The spin of five strongly repelling electrons on a 2×3 ladder

The six sites have one orbital each, and the seven bonds are 1–2–3, 4–5–6, 1–4, 2–5 and 3–6. The Hamiltonian is H = −t Σ hᵢⱼ + U Σ nᵢ↑nᵢ↓, where hᵢⱼ = Σσ (c†ᵢσ cⱼσ + h.c.) hops along a bond. Here t = 1, so energies are in units of t.

This finite Hubbard model holds five electrons, and E(S) is its lowest energy with total spin S. Which spin does the ground state have at large U, and from which U on can that be proved?

Each U that suffices for the proof is rounded up (after a tiny safety margin that can shift even round values), as are bounds marked ≤, and any U up to which a trial state wins is rounded down. Ratios and percentages come from the printed numbers.

The one-electron levels are ±2.4142, ±1 and ±0.4142. The fully polarized state fills the lowest five, for an energy of −2.4142 at any U. There is one hole, and the product of the matrix elements −t is positive around every loop, so Nagaoka's theorem puts that state among the lowest at U = ∞. Let T be the hopping, P project on states with no doubly occupied site, and Q = 1 − P. At U = ∞ only PTP is left.

S | multiplets in P | in Q | lowest of T | lowest of PTP
1/2 | 30 | 180 | −7.2426 | −2.3103
3/2 | 24 | 60 | −5.8284 | −2.3631
5/2 | 6 | 0 | −2.4142 | −2.4142

The sextet wins at U = ∞, and since that state feels no repulsion, its energy E* ≈ −2.4142 is an upper bound at every U. For another spin, let γ be the height of PTP above E*, and κ the depth of T below E*, so that Q(H − E*)Q ≥ U − κ. With B = QTP, the Schur complement shows that this spin lies above E* once U > κ + ‖B(PTP − E*)⁻¹B†‖, and more crudely once U > κ + ‖B‖²/γ. For S = 1/2 the crude value is about 4.8284 + 16.16/0.1039. Keeping all of QHQ gives the exact U at which the spin passes E*. Each value is rounded up and verified (0.06 s in all), and covers every larger U.

S | κ | γ | ‖B‖² | U that suffices: crude | with the resolvent | with all of QHQ
1/2 | 4.8284 | 0.1039 | 16.16 | 161 | 57.6 | 51.9
3/2 | 3.4142 | 0.0511 | 10.94 | 218 | 53.4 | 49

So the ground state is a sextet for every U ≥ 51.9. The crude test asks for 4.2 times that, and the resolvent for 1.11 times. The limit is set by S = 1/2, although S = 3/2 comes closer at U = ∞. Trial states show where full polarization fails. Moving the top electron to the lowest orbital with its spin reversed gains 3.4142, and costs U times the double occupancy Σ⟨nᵢ↑⟩⟨nᵢ↓⟩ = 4×0.625×0.125 + 2×0.750×0.250 ≈ 0.688. A Gutzwiller factor g on the doubly occupied amplitudes trades one for the other.

g | ⟨T⟩ − E* ≤ | double occupancy ≤ | beats E* for U <
1 | −3.4142 | 0.68751 | 4.96
0.7 | −3.2418 | 0.51877 | 6.24
0.5 | −2.7722 | 0.35484 | 7.81
0.3 | −1.7863 | 0.16528 | 10.80
0.2 | −1.0730 | 0.08089 | 13.26
0.1 | −0.2598 | 0.02153 | 12.06
0.05 | 0.1580 | 0.00547 | never

The best state with one reversed spin beats E* up to U = 48.9, and one with S = 1/2 up to 51.8. The threshold for full polarization therefore lies between 51.8 and 51.9. The table's best Gutzwiller state gets to 26% of the latter. Uncertified values of E(S) − E*, for the spins that depend on U, are:

U | S = 1/2 | S = 3/2
2 | −3.162 | −2.231
5 | −1.730 | −1.195
10 | −0.781 | −0.544
20 | −0.230 | −0.182
50 | −0.004 | 0.001
100 | 0.052 | 0.026
200 | 0.078 | 0.039

Other electron numbers N < 6 go the same way.

N | E* | other S | κ | γ | ‖B‖² | U with the resolvent | with all of QHQ
2 | −3.9247 (S = 0) | 1 | −0.5105 | 0.5105 | 0.00 | 0 | 0
3 | −4.2571 (S = 1/2) | 3/2 | −0.4287 | 0.4287 | 0.00 | 0 | 0
4 | −3.6656 (S = 1) | 0 | 3.1628 | 0.0190 | 15.20 | 444 | 440
4 | the same | 2 | −0.2514 | 0.2514 | 0.00 | 0 | 0